Concavity in a coupling for two bosons and an impurity on a square

The bonds ⟨ij⟩ are 1–2, 1–4, 2–3, 3–4. Two bosons hop with amplitude −t and an impurity with −t′. Two bosons on one site have energy U, and each boson on the impurity's site adds V. Bound the lowest eigenvalue E(V) over the whole range given, and at its midpoint the ground-state mean O of dH/dV, which is the number of bosons on the impurity's site.
  (a) t = 3; t′ = 4; U = 12; −1 ≤ V ≤ 5
  (b) t = 3; t′ = 4; U = 3; −2 ≤ V ≤ 4
  (c) t = 2; t′ = 1; U = −4; −7 ≤ V ≤ −1

Bounds are rounded outwards (lower ones down, upper ones up). Percentages come from the rounded numbers as printed.

(a) Let ψ depend on the particles' sites, in the order named. No off-diagonal element is positive, so by Perron–Frobenius some ground state is nonnegative and has every symmetry. Up to the site permutations (1 2 3 4) and (1 3), and exchanging the bosons, the amplitudes (with their weights) are ψ₁ on [1,1,1] (4), ψ₂ on [1,1,2] (8), ψ₃ on [1,1,3] (4), ψ₄ on [1,2,1] (16), ψ₅ on [1,2,3] (16), ψ₆ on [1,3,1] (8), ψ₇ on [1,3,2] (8). The weight w counts the configurations that share an amplitude. H is symmetric for the squared norm Σ wψ², and ⟨H⟩ = Σ wψ(Hψ)/Σ wψ². On the amplitudes, H acts as
  (Hψ)₁ = (12 + 2V)ψ₁ − 8ψ₂ − 12ψ₄
  (Hψ)₂ = −4ψ₁ + 12ψ₂ − 4ψ₃ − 6ψ₄ − 6ψ₅
  (Hψ)₃ = −8ψ₂ + 12ψ₃ − 12ψ₅
  (Hψ)₄ = −3ψ₁ − 3ψ₂ + (−4 + V)ψ₄ − 4ψ₅ − 3ψ₆ − 3ψ₇
  (Hψ)₅ = −3ψ₂ − 3ψ₃ − 4ψ₄ − 4ψ₅ − 3ψ₆ − 3ψ₇
  (Hψ)₆ = −6ψ₄ − 6ψ₅ + Vψ₆ − 8ψ₇
  (Hψ)₇ = −6ψ₄ − 6ψ₅ − 8ψ₆

For any positive ψ, the lowest level is a weighted average of the entry-by-entry ratios Hψ/ψ, as the overlap of ψ with that nonnegative ground state shows. So the least ratio is a lower bound (Barta). Barta's bound at the two ends:
  at V = −1, ψ = (26, 24, 23, 46, 43, 53, 51) gives Hψ = (−484, −442, −432, −864, −809, −995, −958) and E ≥ −809/43 ≥ −18.82
  at V = 5, ψ = (18, 26, 30, 38, 52, 47, 57) gives Hψ = (−268, −420, −472, −614, −840, −761, −916) and E ≥ −761/47 ≥ −16.20
A minimum of linear functions is concave, so in between E lies above the chord through these bounds: E ≥ −18.384 + 0.436V, with its left end kept and its slope rounded down.

The trial state (5, 6, 6, 10, 11, 12, 13) gives
  E ≤ [−2160 − 4704 − 2592 − 30720 − 34320 − 22080 − 23088 + (200 + 1600 + 1152)V]/(100 + 288 + 144 + 1600 + 1936 + 1152 + 1352) = (−119664 + 2952V)/6572,
so −17.512 ≤ E(2) ≤ −17.3. The midpoint's ground state is a trial state at both ends, so E(midpoint ± s) ≤ E(midpoint) ± sO. Thus (−16.2 + 17.3)/3 ≤ O ≤ (−17.3 + 18.82)/3, or 0.366 ≤ O ≤ 0.507. Numerically (uncertified) E(2) ≈ −17.315 and O ≈ 0.441, so the range is 32% of |O|.

(b) Now
  (Hψ)₁ = (3 + 2V)ψ₁ − 8ψ₂ − 12ψ₄
  (Hψ)₂ = −4ψ₁ + 3ψ₂ − 4ψ₃ − 6ψ₄ − 6ψ₅
  (Hψ)₃ = −8ψ₂ + 3ψ₃ − 12ψ₅
  (Hψ)₄ = −3ψ₁ − 3ψ₂ + (−4 + V)ψ₄ − 4ψ₅ − 3ψ₆ − 3ψ₇
  (Hψ)₅ = −3ψ₂ − 3ψ₃ − 4ψ₄ − 4ψ₅ − 3ψ₆ − 3ψ₇
  (Hψ)₆ = −6ψ₄ − 6ψ₅ + Vψ₆ − 8ψ₇
  (Hψ)₇ = −6ψ₄ − 6ψ₅ − 8ψ₆

Barta's bound at the two ends:
  at V = −2, ψ = (52, 42, 39, 55, 48, 56, 52) gives Hψ = (−1048, −856, −795, −1128, −979, −1146, −1066) and E ≥ −1128/55 ≥ −20.51
  at V = 4, ψ = (33, 48, 54, 46, 60, 51, 59) gives Hψ = (−573, −840, −942, −813, −1060, −904, −1044) and E ≥ −904/51 ≥ −17.73
The chord gives E ≥ −19.584 + 0.463V, with its left end kept and its slope rounded down.

The trial state (9, 10, 10, 11, 12, 12, 12) gives
  E ≤ [−6660 − 14720 − 7760 − 38896 − 43008 − 22464 − 22464 + (648 + 1936 + 1152)V]/(324 + 800 + 400 + 1936 + 2304 + 1152 + 1152) = (−155972 + 3736V)/8068,
so −19.121 ≤ E(1) ≤ −18.86. The ends then give (−17.73 + 18.86)/3 ≤ O ≤ (−18.86 + 20.51)/3, or 0.376 ≤ O ≤ 0.550. Numerically E(1) ≈ −18.875 and O ≈ 0.463, so the range is 38% of |O|.

(c) Now
  (Hψ)₁ = (−4 + 2V)ψ₁ − 2ψ₂ − 8ψ₄
  (Hψ)₂ = −ψ₁ − 4ψ₂ − ψ₃ − 4ψ₄ − 4ψ₅
  (Hψ)₃ = −2ψ₂ − 4ψ₃ − 8ψ₅
  (Hψ)₄ = −2ψ₁ − 2ψ₂ + (−1 + V)ψ₄ − ψ₅ − 2ψ₆ − 2ψ₇
  (Hψ)₅ = −2ψ₂ − 2ψ₃ − ψ₄ − ψ₅ − 2ψ₆ − 2ψ₇
  (Hψ)₆ = −4ψ₄ − 4ψ₅ + Vψ₆ − 2ψ₇
  (Hψ)₇ = −4ψ₄ − 4ψ₅ − 2ψ₆

Barta's bound at the two ends:
  at V = −7, ψ = (58, 8, 3, 13, 3, 6, 4) gives Hψ = (−1164, −157, −52, −259, −58, −114, −76) and E ≥ −582/29 ≥ −20.07
  at V = −1, ψ = (58, 42, 38, 33, 27, 27, 25) gives Hψ = (−696, −504, −452, −397, −324, −317, −294) and E ≥ −397/33 ≥ −12.04
The chord gives E ≥ −10.704 + 1.338V, with its left end kept and its slope rounded down.

The trial state (15, 4, 2, 5, 2, 3, 2) gives
  E ≤ [−6480 − 1952 − 256 − 4400 − 928 − 768 − 544 + (1800 + 400 + 72)V]/(900 + 128 + 16 + 400 + 64 + 72 + 32) = (−15328 + 2272V)/1612,
so −16.056 ≤ E(−4) ≤ −15.14. The ends then give (−12.04 + 15.14)/3 ≤ O ≤ (−15.14 + 20.07)/3, or 1.033 ≤ O ≤ 1.644. Numerically E(−4) ≈ −15.153 and O ≈ 1.414, so the range is 43% of |O|.